H at 0.5 bohr from a hard wall: finding a lower bound with a short, complete proof

An electron is kept in z > 0 by a hard wall, and is at distance b from a nucleus B of charge 1, fixed on the z axis at z = 0.5. Its distance from B's mirror image A is a. E is the ground-state energy. In atomic units
  H = −∇²/2 + V, with V = −1/b.
A large variational calculation gives a computed E, which guides the searches but is not used in the proofs. The task is to prove a lower bound without a basis set, and to find an upper bound.

Use the prolate spheroidal coordinates λ = a + b and μ = a − b, and let p = λ² − μ², so that λ ≥ 1, 0 ≤ μ ≤ 1 and V = −2λ/p − 2μ/p. The lowest state is unique and has no nodes, so it is a function of λ and μ. With Δ = ∇²,
  |∇λ|² = 4(λ² − 1)/p, |∇μ|² = 4(1 − μ²)/p, ∇λ·∇μ = 0, Δλ = 8λ/p, Δμ = −8μ/p.

The local energy of φ = exp(−S) is
  W = Hφ/φ = V + ΔS/2 − |∇S|²/2.
For any state ψ of this form, integration by parts gives ⟨ψ|H − W|ψ⟩ = ∫|∇ψ − ψ∇φ/φ|²/2 ≥ 0, so E ≥ inf W (Barta's inequality). Here S must be finite inside the region. It may have cusps, but no kink across a surface, which would add a delta function to W. To be checked by hand, the proof must be short, so allow at most 30 terms in the numerator of W minus a constant, as one fraction in λ and μ. Limits are for ε → 0⁺. Proved bounds are rounded outwards, the window comes from the printed bounds, and its percentage is rounded up.

A beam search adds simple terms to S one at a time, within that limit, with constants sized from the variational calculation. At each step it keeps up to three forms of S, judged by their gap to the computed E and the length of the numerator, and in all it tries about 140. The steps below retrace the start of the winning form, and show in hindsight that all but the last fall short of the final bound. Each new term is compared with others that are picked afterwards, from those that do clearly worse, or from the best few of those that are too long for the search.

Start with S = αλ + βμ + γ ln(λμ), for which
  W = −2γ(λ² − 1)/(λ²p) − 2γ(1 − μ²)/(μ²p) + 2(2α − 1)λ/p − 2(2β + 1)μ/p − 2(γ/λ + α)²(λ² − 1)/p − 2(1 − μ²)(γ/μ + β)²/p.
A search over simple configurations finds a few that bound inf W from above.
  At λ = 1, μ = 1 − ε (at B), εW tends to C₁ = 2α − 2β − 2, which must not be negative.
  At λ = 1/ε + 1, μ = 0.5 (far away), W tends to W₁ = −2α².
  At λ = 1, μ = 0.5 (between A and B, 0.25 from B), W is W₂ = −2β² − 8βγ − 8γ² + 16α/3 − 8β/3 − 8γ − 4.
So inf W ≤ 3W₁/4 + W₂/4 + C₁/6 = −3α²/2 − β²/2 − 2βγ − 2γ² + 5α/3 − β − 2γ − 4/3 = −10/27 − (9α − 5)²/54 − (β + 2γ + 1)²/2. Whatever the coefficients, that is at most −0.37.

Some candidates for a term δf, with all the coefficients optimized (computed):
  f | terms in the numerator | best δ | inf W
  ln(30 + λ² − μ²) | 34 | no gain (meaning under about 1% of what is left to gain)
  ln(λ) | 9 | 0.53 | −0.194
  μ²/(0.3 + μ²) | 33 | −0.24 | −0.309
  μ² | 11 | 0.26 | −0.302
  ln(5 + λ + μ) | 27 | 3.5 | −0.312
  1/λ² | 12 | −0.28 | −0.302
The winning form has f = ln(λ), for which Δf = 4(1/λ² + 1)/p, so that S = αλ + βμ + γ ln(λμ) + δ ln(λ).
The winning form has two more terms, 1/λ and μ², which raise inf W to about −0.1816 (computed). But no short proof is found beyond this step, so stop here.
This step's optimum has α ≈ 0.281, β ≈ −0.188, γ ≈ −0.936 and δ ≈ 0.531. To leave room to round the coefficients, aim for E ≥ −0.195. The best bound proved along the way is E ≥ −0.185, with S = 121λ/400 − 37μ/200 − 15 ln(λμ)/16 + 5 ln(λ)/16 − 19/(80λ), but its proof is not short enough to check by hand.

Round the coefficients to fractions one at a time, optimizing the rest again. Repeat with larger denominators, and keep the shortest proof found. With S = 57λ/200 − 19μ/100 − 187 ln(λμ)/200 + 53 ln(λ)/100,
  ∂S/∂λ = 57/200 − 81/(200λ)
  ∂S/∂μ = −187/(200μ) − 19/100
  ΔS = −(81/λ² − 187/μ² − 106 − 114λ − 76μ)/(50p)
Multiply W + 0.195 by D = 20000λ²μ²(λ² − μ²), which is positive, one part at a time:
  D(V + 0.195) = −40000λ³μ² − 40000λ²μ³ + 3900λ⁴μ² − 3900λ²μ⁴
  DΔS/2 = 37400λ² − 16200μ² + 21200λ²μ² + 22800λ³μ² + 15200λ²μ³
  D|∇S|²/2 = 9μ²(19λ − 27)²(λ² − 1) + λ²(1 − μ²)(187 + 38μ)²
    = 34969λ² − 6561μ² + 14212λ²μ + 9234λμ² − 30213λ²μ² − 9234λ³μ² − 14212λ²μ³ + 3249λ⁴μ² − 1444λ²μ⁴
  N = D(W + 0.195) = 2431λ² − 9639μ² − 14212λ²μ − 9234λμ² + 51413λ²μ² − 7966λ³μ² − 10588λ²μ³ + 651λ⁴μ² − 2456λ²μ⁴
Put λ = 1 + v, with 0 ≤ μ ≤ 1 and v ≥ 0. Then
  N = 2431 − 14212μ + 4862v + 25225μ² − 28424μv + 2431v² − 10588μ³ + 72298μ²v − 14212μv² − 2456μ⁴ − 21176μ³v + 31421μ²v² − 4912μ⁴v − 10588μ³v² − 5362μ²v³ − 2456μ⁴v² + 651μ²v⁴
    Its terms come closest to cancelling near v = 4.9, μ = 0.39, so try simple squares, including some that are small there, and choose among them by linear programming:
    = (1 − μ)(2 − 5μ)²(607 + 88μ + 1100v + 100μv + 600v² + 92μv²) + μ²v(5 − v)²(860 + 507v) + 144μ²v²(4 − v)² + 2v(1 − 3μ)²(1 − μ²)(197 + 15v) + 4(1 − μ)(15v + 64μ³ + 135μ²v) + 3 + 4μ + 8v + 22μ² + v² + 371μ³ + 6μ²v + 10μ²v² + 1134μ⁴v + 92μ³v² + 114μ⁴v²
In the final forms, every term is a product of squares and of factors that are nonnegative in the allowed ranges, so W ≥ −0.195 everywhere, and E ≥ −0.195.

For an upper bound, try ψ = P exp(−S), with S = αλ and P equal to (λμ) times a polynomial. With the parameters optimized (computed), a constant polynomial gives −0.1765.
For one more term in it, 10 candidates are tried. The best, and a few of those that do clearly worse, would give:
  λ³: −0.1790
  λμ: −0.1768
  λ: −0.1765
Keep λ³.
The other nine are tried for the next term, and are listed in the same way:
  λμ²: −0.17959
  μ: −0.17939
  μ³: −0.17938
  λμ: −0.17962
Keep λμ.

Take S = λ/2 and P = λμ(553 + 18λμ + λ³). By the variational principle E ≤ ⟨WP² + |∇P|²/2⟩/⟨P²⟩, where ⟨X⟩ is the mean of X with weight exp(−2S). Here
  W = V + ΔS/2 − |∇S|²/2 = (1 − 4μ − λ²)/(2p)
  P² = 305809λ²μ² + 19908λ³μ³ + 1106λ⁵μ² + 324λ⁴μ⁴ + 36λ⁶μ³ + λ⁸μ²
  |∇P|²/2 = (2λ²(305809 − 1296μ⁴) − 611618μ² + 8848λ³(9μ − μ²) + 288λ⁴(9μ² − 2μ³) − 79632λμ³ + 2212λ⁵(1 + 3μ²) + 16λ⁶(9μ − 2μ² + 27μ³) + 2λ⁸(1 + 15μ²))/p
The volume element is proportional to λ² − μ², with μ from 0 to 1 and λ from 1 to ∞. Every integrand is then a polynomial times exp(−kλ), and the integrals Aₙ of λⁿ exp(−kλ) obey Aₙ = A₀ + nAₙ₋₁/k.
With the exact means, ⟨P²⟩ ≈ 3692700 and ⟨WP² + |∇P|²/2⟩ ≈ −662390, which proves E ≤ −0.1793.

Together, −0.195 ≤ E ≤ −0.1793, a window of 0.0157. The continuum starts at 0, so the state is bound, and the window is at most 8.8% of its binding energy.